A sum of squares for spinless fermions on an open chain of five sites

The c are fermion operators, and n = c†c. There are N particles. Enclose the lowest eigenvalue E₀ of
  (a) H = 3n₁n₂ + 3n₂n₃ + 3n₃n₄ + 3n₄n₅ − (2c†₁c₂ + 2c†₂c₃ + 2c†₃c₄ + 2c†₄c₅ + h.c.); N = 3
  (b) H = 2n₁n₂ + 3n₂n₃ + 3n₃n₄ + 2n₄n₅ − (2c†₁c₂ + 2c†₂c₃ + 2c†₃c₄ + 2c†₄c₅ + h.c.); N = 3

Bounds are rounded outwards (lower ones down, upper ones up). Unless stated otherwise, percentages come from the rounded numbers as printed.

(a) The aim is to write the energy as a constant plus squares A†A, whose means cannot be negative. H is unchanged by complex conjugation and the site permutation (1 5)(2 4). Average the ground state over the group that these generate, and write ≃ between operators that then have equal means. Then H ≃ −8c†₁c₂ − 8c†₂c₃ + 6n₁n₂ + 6n₂n₃. Take
  A₁ = c₂ − 2c₃ + 3c₄ − c₅
    A₁†A₁ = n₂ + 4n₃ + 9n₄ + n₅ − (2c†₂c₃ − 3c†₂c₄ + c†₂c₅ + 6c†₃c₄ − 2c†₃c₅ + 3c†₄c₅ + h.c.) ≃ n₁ + 10n₂ + 4n₃ − 6c†₁c₂ + 4c†₁c₃ − 2c†₁c₄ − 16c†₂c₃ + 6c†₂c₄
  A₂ = 8c†₁ + 8c†₂ + c†₃ − 4n₃c†₂
    A₂†A₂ = 129 − 64n₁ − 64n₂ − 49n₃ + 48n₂n₃ − (64c†₁c₂ + 8c†₁c₃ + 4c†₂c₃ − 32n₃c†₁c₂ + h.c.) ≃ 129 − 64n₁ − 64n₂ − 49n₃ − 128c†₁c₂ − 16c†₁c₃ − 8c†₂c₃ + 48n₂n₃ + 64n₃c†₁c₂
  A₃ = 2c†₂ + 6c†₃ + 3c†₄
    A₃†A₃ = 49 − 4n₂ − 36n₃ − 9n₄ − (12c†₂c₃ + 6c†₂c₄ + 18c†₃c₄ + h.c.) ≃ 49 − 13n₂ − 36n₃ − 60c†₂c₃ − 12c†₂c₄
  A₄ = 2n₄ − 3c†₄c₅ + 5n₃n₄ − n₄n₅
    A₄†A₄ = 4n₄ + 9n₅ + 45n₃n₄ − 12n₄n₅ − 10n₃n₄n₅ − (6c†₄c₅ + 15n₃c†₄c₅ + h.c.) ≃ 9n₁ + 4n₂ − 12c†₁c₂ − 12n₁n₂ + 45n₂n₃ − 30n₃c†₁c₂ − 10n₁n₂n₃
  A₅ = c†₁c†₂ (a Q condition, as squares of pairs c†c† are called)
    A₅†A₅ = 1 − n₁ − n₂ + n₁n₂
  (Σn − 3) ≃ −3 + 2n₁ + 2n₂ + n₃, whose mean is 0
Let W = 4A₁†A₁ + A₂†A₂ + 2A₃†A₃ + 2A₄†A₄ + 168A₅†A₅ + 105(Σn − 3), and compare it with the energy term by term:
operator | coefficient in W | in 24H
c†₁c₂ | 4·(−6) − 128 + 2·(−12) = −176 | −192
c†₂c₃ | 4·(−16) − 8 + 2·(−60) = −192 | −192
n₁n₂ | 2·(−12) + 168 = 144 | 144
n₂n₃ | 48 + 2·45 = 138 | 144
n₂ | 4·10 − 64 + 2·(−13) + 2·4 + 168·(−1) + 105·2 = 0 | 0
c†₂c₄ | 4·6 + 2·(−12) = 0 | 0
c†₁c₄ | 4·(−2) = −8 | 0
n₃ | 4·4 − 49 + 2·(−36) + 105 = 0 | 0
c†₁c₃ | 4·4 − 16 = 0 | 0
n₁ | 4 − 64 + 2·9 + 168·(−1) + 105·2 = 0 | 0
n₃c†₁c₂ | 64 + 2·(−30) = 4 | 0
n₁n₂n₃ | 2·(−10) = −20 | 0
1 | 129 + 2·49 + 168 + 105·(−3) = 80 | 0
So 24H ≃ W − 80 − 16c†₁c₂ + 8c†₁c₄ + 6n₂n₃ − 4n₃c†₁c₂ + 20n₁n₂n₃. As ⟨W⟩ ≥ 0 and products of n's have means in [0, 1] and the other terms in [−½, ½], E₀ ≥ (−80 − 8 − 4 − 2)/24 = −47/12 ≥ −3.9167.

For an upper bound, take the state (unnormalized; a ket lists its sites' occupations, and its own creation operators stand in the order of those sites):
  2|11010⟩ + 3|11001⟩ + 3|10110⟩ + 7|10101⟩ + 3|10011⟩ + |01110⟩ + 3|01101⟩ + 2|01011⟩ on sites 1, 2, 3, 4 and 5, with ⟨c†₁c₂⟩ = ⟨c†₄c₅⟩ = 15/47, ⟨c†₂c₃⟩ = ⟨c†₃c₄⟩ = 27/94, ⟨n₁n₂⟩ = ⟨n₄n₅⟩ = 13/94, ⟨n₂n₃⟩ = ⟨n₃n₄⟩ = 5/47
This gives −8·(15/47) − 8·(27/94) = −228/47 from the hopping and 6·(13/94) + 6·(5/47) = 69/47 from the interaction. So ⟨H⟩ = −159/47 ≤ −3.3829.

Hence −3.9167 ≤ E₀ ≤ −3.3829, a gap of 11% of the energy that the trial state gains by hopping (4.851). Numerically (uncertified) E₀ ≈ −3.4379, so the lower bound has 90% of the slack. Of the unrounded lower bound's slack in the ground state, in shares rounded to add up, the squares in turn hold 10%, 4%, 10%, 7%, 3%, and the leftover terms 66%.

(b) Average as before. Then H ≃ −8c†₁c₂ − 8c†₂c₃ + 4n₁n₂ + 6n₂n₃. Take
  A₁ = 2c₁ − 5c₂ + 4c₃ − 3c₄
    A₁†A₁ = 4n₁ + 25n₂ + 16n₃ + 9n₄ − (10c†₁c₂ − 8c†₁c₃ + 6c†₁c₄ + 20c†₂c₃ − 15c†₂c₄ + 12c†₃c₄ + h.c.) ≃ 4n₁ + 34n₂ + 16n₃ − 20c†₁c₂ + 16c†₁c₃ − 12c†₁c₄ − 64c†₂c₃ + 30c†₂c₄
  A₂ = 7c†₁ + 7c†₂ + c†₃ − 3n₃c†₂
    A₂†A₂ = 99 − 49n₁ − 49n₂ − 34n₃ + 33n₂n₃ − (49c†₁c₂ + 7c†₁c₃ + 4c†₂c₃ − 21n₃c†₁c₂ + h.c.) ≃ 99 − 49n₁ − 49n₂ − 34n₃ − 98c†₁c₂ − 14c†₁c₃ − 8c†₂c₃ + 33n₂n₃ + 42n₃c†₁c₂
  A₃ = c†₂ + 2c†₃ + c†₄
    A₃†A₃ = 6 − n₂ − 4n₃ − n₄ − (2c†₂c₃ + c†₂c₄ + 2c†₃c₄ + h.c.) ≃ 6 − 2n₂ − 4n₃ − 8c†₂c₃ − 2c†₂c₄
  A₄ = 2n₄ − 2c†₄c₅ + 3n₃n₄ − 2n₄n₅
    A₄†A₄ = 4n₄ + 4n₅ + 21n₃n₄ − 8n₄n₅ − 12n₃n₄n₅ − (4c†₄c₅ + 6n₃c†₄c₅ + h.c.) ≃ 4n₁ + 4n₂ − 8c†₁c₂ − 8n₁n₂ + 21n₂n₃ − 12n₃c†₁c₂ − 12n₁n₂n₃
  A₅ = c†₁c†₂ (a Q condition)
    A₅†A₅ = 1 − n₁ − n₂ + n₁n₂
  (Σn − 3) ≃ −3 + 2n₁ + 2n₂ + n₃, whose mean is 0
Let W = 3A₁†A₁ + 4A₂†A₂ + 44A₃†A₃ + 14A₄†A₄ + 400A₅†A₅ + 264(Σn − 3):
operator | in W | in 72H
c†₁c₂ | 3·(−20) + 4·(−98) + 14·(−8) = −564 | −576
c†₂c₃ | 3·(−64) + 4·(−8) + 44·(−8) = −576 | −576
n₁n₂ | 14·(−8) + 400 = 288 | 288
n₂n₃ | 4·33 + 14·21 = 426 | 432
n₁ | 3·4 + 4·(−49) + 14·4 + 400·(−1) + 264·2 = 0 | 0
c†₁c₃ | 3·16 + 4·(−14) = −8 | 0
c†₁c₄ | 3·(−12) = −36 | 0
n₂ | 3·34 + 4·(−49) + 44·(−2) + 14·4 + 400·(−1) + 264·2 = 2 | 0
c†₂c₄ | 3·30 + 44·(−2) = 2 | 0
n₃ | 3·16 + 4·(−34) + 44·(−4) + 264 = 0 | 0
n₃c†₁c₂ | 4·42 + 14·(−12) = 0 | 0
n₁n₂n₃ | 14·(−12) = −168 | 0
1 | 4·99 + 44·6 + 400 + 264·(−3) = 268 | 0
So 72H ≃ W − 268 − 2n₂ − 12c†₁c₂ + 8c†₁c₃ + 36c†₁c₄ − 2c†₂c₄ + 6n₂n₃ + 168n₁n₂n₃. Thus E₀ ≥ (−268 − 2 − 6 − 4 − 18 − 1)/72 = −299/72 ≥ −4.1528.

For an upper bound, take the state:
  2|11010⟩ + 3|11001⟩ + 3|10110⟩ + 6|10101⟩ + 3|10011⟩ + |01110⟩ + 3|01101⟩ + 2|01011⟩ on sites 1, 2, 3, 4 and 5, with ⟨c†₁c₂⟩ = ⟨c†₄c₅⟩ = 1/3, ⟨c†₂c₃⟩ = ⟨c†₃c₄⟩ = 8/27, ⟨n₁n₂⟩ = ⟨n₄n₅⟩ = 13/81, ⟨n₂n₃⟩ = ⟨n₃n₄⟩ = 10/81
This gives −8·(1/3) − 8·(8/27) = −136/27 from the hopping and 4·(13/81) + 6·(10/81) = 112/81 from the interaction. So ⟨H⟩ = −296/81 ≤ −3.6543.

Hence −4.1528 ≤ E₀ ≤ −3.6543, a gap of 9.9% of the energy that the trial state gains by hopping (5.037). Numerically E₀ ≈ −3.7258, so the lower bound has 86% of the slack. The squares hold 9%, 5%, 4%, 4%, 4%, and the leftover terms 74%.